Ground state of 4 logarithmic charges on the half-line x > −4 beside 2 fixed charges

4 classical unit charges move on the half-line x > −4, with the pair energy −ln|x − x′|. Each also has the energy U(x) = (1/2)x − 3 ln|x + 4| − 3 ln|x|, from a uniform field, a charge 3 fixed at −4 and a charge 3 fixed at 0. Find the lowest energy E₀, and how many charges lie on each side of 0.

Bounds, including the cost of any other n, are rounded outwards (lower ones down, upper ones up). Gaps come from the printed bounds.

With the order fixed, and the number n of charges left of 0, every term is convex, so the energy lies above its tangent plane and a stationary point is that sector's minimum. Following Stieltjes, let y = Π(x − x_i). The force on x_i from the other mobile charges is y″/(2y′), and must equal U′ = 1/2 − 3/(x + 4) − 3/x. So (x² + 4x)y″ + (−x² + 8x + 24)y′ vanishes at all 4 zeros of y, and is a multiple of y. The leading power fixes the factor as −4x + λ, with λ still free.

Moving −4xy to the left leaves a tridiagonal eigenvalue problem for λ:
1 ↦ 4x
x ↦ 3x² + 8x + 24
x² ↦ 2x³ + 18x² + 56x
x³ ↦ x⁴ + 30x³ + 96x²
x⁴ ↦ 44x⁴ + 144x³
The leading minors of λ minus this matrix, by the three-term recursion, are
λ
λ² − 8λ − 96
λ³ − 26λ² − 120λ + 1728
λ⁴ − 56λ³ + 468λ² + 6864λ − 33408
λ⁵ − 100λ⁴ + 2788λ³ − 9984λ² − 318144λ + 1221120

The last has 5 real roots. Each gives a y with a different n, as isolating its zeros in interval arithmetic shows, so every sector is covered. Σx and E use the unrounded zeros.
λ | Σx | zeros | n | E, at least
−9.559 | 53.559 | 5.339, 9.745, 15.352, 23.123 | 0 | −49.079433
3.803 | 40.197 | −2.445, 7.701, 13.532, 21.409 | 1 | −47.4205
18.392 | 25.608 | −2.852, −1.791, 11.024, 19.226 | 2 | −41.9987
34.635 | 9.365 | −3.094, −2.273, −1.347, 16.08 | 3 | −32.6695
52.729 | −8.729 | −3.262, −2.591, −1.833, −1.043 | 4 | −19.0808
Each sector attains its E, so −49.079433 ≤ E₀ ≤ −49.079432, with n = 0. Any other n costs at least 1.6 more. For n = 0, y ≈ x⁴ − 53.56x³ + 987.4x² − 7356x + 18470.

Cluster bounds, for comparison. Averaging over all subsets of m charges, E is 12/(m(m − 1)) times the mean energy of a subset in the weaker field tU, with t = (m − 1)/3. The same equation gives a subset's minimum. The last column is the gap per pair, relative to the unit coupling.
m | t | best positions | minimum | factor | lower bound | gap
2 | 1/3 | 6.729, 20.036 | −8.58392 | 6 | −51.504 | 40%
3 | 2/3 | 5.812, 12.354, 21.997 | −24.94263 | 2 | −49.886 | 13%